Lehmann's bounds on two ³Σ⁺ levels of He₃H⁵⁺ (line, R = 2.5 bohr)

Two electrons move in the continuum around fixed nuclei: He(1), He(2), H and He(3) lie on a line in that order, with spacing R, where R = 2.5. In atomic units Ĥ = h₁ + h₂ + 1/r₁₂, with h = −∇²/2 − 2/r_He(1) − 2/r_He(2) − 1/r_H − 2/r_He(3). Energies omit the nuclear repulsion, 2·2/2.5 + 4/2.5 + 2/5 + 4/5 + 4/7.5 ≈ 4.933. The point group is C∞v, of whose rotations about the z axis only multiples of 45° are used to sort the states. In the sector ³Σ⁺ (totally symmetric), the levels are E₀ ≤ E₁ ≤ …, with each multiplet counted once. Enclose the lowest few together.

Energy bounds are rounded outwards (lower ones and ρ down, upper ones up), and certified gaps are rounded up. The height above E₀ and its percentage come from the printed bounds.

The states of h below −1.21 are counted by the eigenvalues above 1 of its Birman–Schwinger kernel. Expanding that in 1540 Sturmians, with a bound on the rest, shows that eigenvalue number 20 is at most 0.979, so there are only 19: 9×σ + 4×π + δ. Gaussian orbitals |i⟩ approximate those, and π + 2×σ more allow for correlation. Bounds on their residuals prove h ≥ Σ eᵢ|i⟩⟨i| − 1.21(1 − P), where P projects on all 23. These are the main ones used below, with their radius about the centre of charge, their mean inverse distance from each kind of centre (which shows where they sit) and their e:

orbital | √⟨r²⟩ | ⟨1/r_He(1)⟩ | ⟨1/r_He(2)⟩ | ⟨1/r_H⟩ | ⟨1/r_He(3)⟩ | e
1σ | 1.59 | 0.48 | 1.90 | 0.39 | 0.20 | −3.621
2σ | 3.49 | 1.91 | 0.54 | 0.22 | 0.14 | −3.259
3σ | 3.92 | 0.14 | 0.21 | 0.43 | 1.96 | −3.086
4σ | 1.97 | 0.23 | 0.47 | 1.14 | 0.43 | −2.399
5σ | 2.8 | 0.63 | 0.65 | 0.37 | 0.23 | −1.822

Without repulsion a configuration has its bare energy, the sum of its e. A state with an electron outside P is only known to lie above −3.621 − 1.21 = −4.831, a ceiling on every bound from these orbitals. Bazley's projection restores part of the repulsion: by Cauchy–Schwarz, 1/r₁₂ is at least the operator that is (Q r₁₂ Q)⁻¹ on a set Q of configurations and 0 elsewhere, so that replacement lowers every level.

Alone in Q, a configuration is lifted by 1/⟨r₁₂⟩, which is less than its true ⟨1/r₁₂⟩, while the others stay at their bare energies. The lowest few are:

sector | configuration | bare | ⟨r₁₂⟩ | bare + 1/⟨r₁₂⟩ | ⟨1/r₁₂⟩
³Σ⁺ | 1σ 2σ | −3.621 − 3.259 = −6.880 | 2.611 | −6.50 | 0.414
³Σ⁺ | 1σ 3σ | −3.621 − 3.086 = −6.707 | 5.142 | −6.51 | 0.201
³Σ⁺ | 2σ 3σ | −3.259 − 3.086 = −6.345 | 7.193 | −6.21 | 0.143
³Σ⁺ | 1σ 4σ | −3.621 − 2.399 = −6.020 | 2.889 | −5.67 | 0.401
³Σ⁺ | 2σ 4σ | −3.259 − 2.399 = −5.658 | 4.744 | −5.45 | 0.238
³Σ⁺ | 3σ 4σ | −3.086 − 2.399 = −5.485 | 3.022 | −5.15 | 0.375
³Σ⁺ | 1σ 5σ | −3.621 − 1.822 = −5.443 | 2.368 | −5.02 | 0.521

That projection supplies a ρ ≤ Eₙ. Take the lowest n Ritz functions ψ of K correlated Gaussians, with upper bounds λ and residuals r = (Ĥ − λ)ψ. If their matrix of (Ĥ − x)(Ĥ − ρ) has k negative eigenvalues, then at least k levels lie between x and ρ, so Eₙ₋ₖ > x. That is Lehmann's bound. Even with half its kinetic energy, h is certified to stay above −7.5. So with T the electrons' kinetic energy and any s > 0, Ĥ + c ≥ (T + s)/2 for c = 15 + s/2. Dividing the product by Ĥ + c gives a weighted bound, in which (ρ + c)μ takes the place of ‖r‖² when x is near λ, for a certified μ ≥ 2⟨r|(T + s)⁻¹|r⟩. For comparison, "one by one" estimates the gap from applying that to single functions from the top down, each taking as its ρ the better of the result for the level above and Bazley's bound on it.

³Σ⁺ has 11·10/2 (σ⊗σ) + 5·4/2 (π⊗π) = 65 configurations. With Q made from the lowest orbitals:

orbitals | size of Q | E₀ ≥ | E₁ ≥ | E₂ ≥
2 | 1 | −6.707 | −6.498 | −6.345
3 | 3 | −6.512 | −6.497 | −6.204
4 | 6 | −6.511 | −6.495 | −6.204
7 | 10 | −6.510 | −6.488 | −6.203
12 | 18 | −6.510 | −6.487 | −6.203
19 | 42 | −6.510 | −6.483 | −6.202
21 | 46 | −6.510 | −6.483 | −6.202
23 | 65 | −6.509 | −6.481 | −6.202

Take n = 2, ρ = −6.202, s = 5 and c = 17.5. In brackets is each Ritz value's gap to its weighted lower bound, with both rounded outwards:

K | λ₀ | λ₁ | seconds
8 | −6.428 (6.677) | −6.340 (3.132) | 0.2
16 | −6.471 (1.600) | −6.444 (1.353) | 0.4
32 | −6.495 (0.478) | −6.461 (0.421) | 0.9
64 | −6.5005 (0.0870) | −6.467 (0.066) | 3.1
128 | −6.5016 (0.0091) | −6.4677 (0.0080) | 12
256 | −6.5016 (0.0012) | −6.46786 (0.00075) | 40

At K = 256, the certified gaps compare with the estimates from the matrix's diagonal alone:

level | ‖r‖²/(ρ − λ) | unweighted gap | μ(ρ + c)/(ρ − λ) | weighted gap | one by one
E₀ | 0.282/0.2996 ≈ 0.94 | 0.95 | 2.72×10⁻⁵·11.298/0.2996 ≈ 0.0010 | 0.0012 | 0.0091
E₁ | 0.258/0.26586 ≈ 0.97 | 0.98 | 1.75×10⁻⁵·11.298/0.26586 ≈ 0.00074 | 0.00075 | 0.00074

level | leading configurations (uncertified) | best enclosure | height above E₀
E₀ | 1σ 3σ 99% | [−6.5028, −6.5016] | —
E₁ | 1σ 2σ 99% | [−6.46861, −6.46786] | [0.03299, 0.03494] (±2.9%)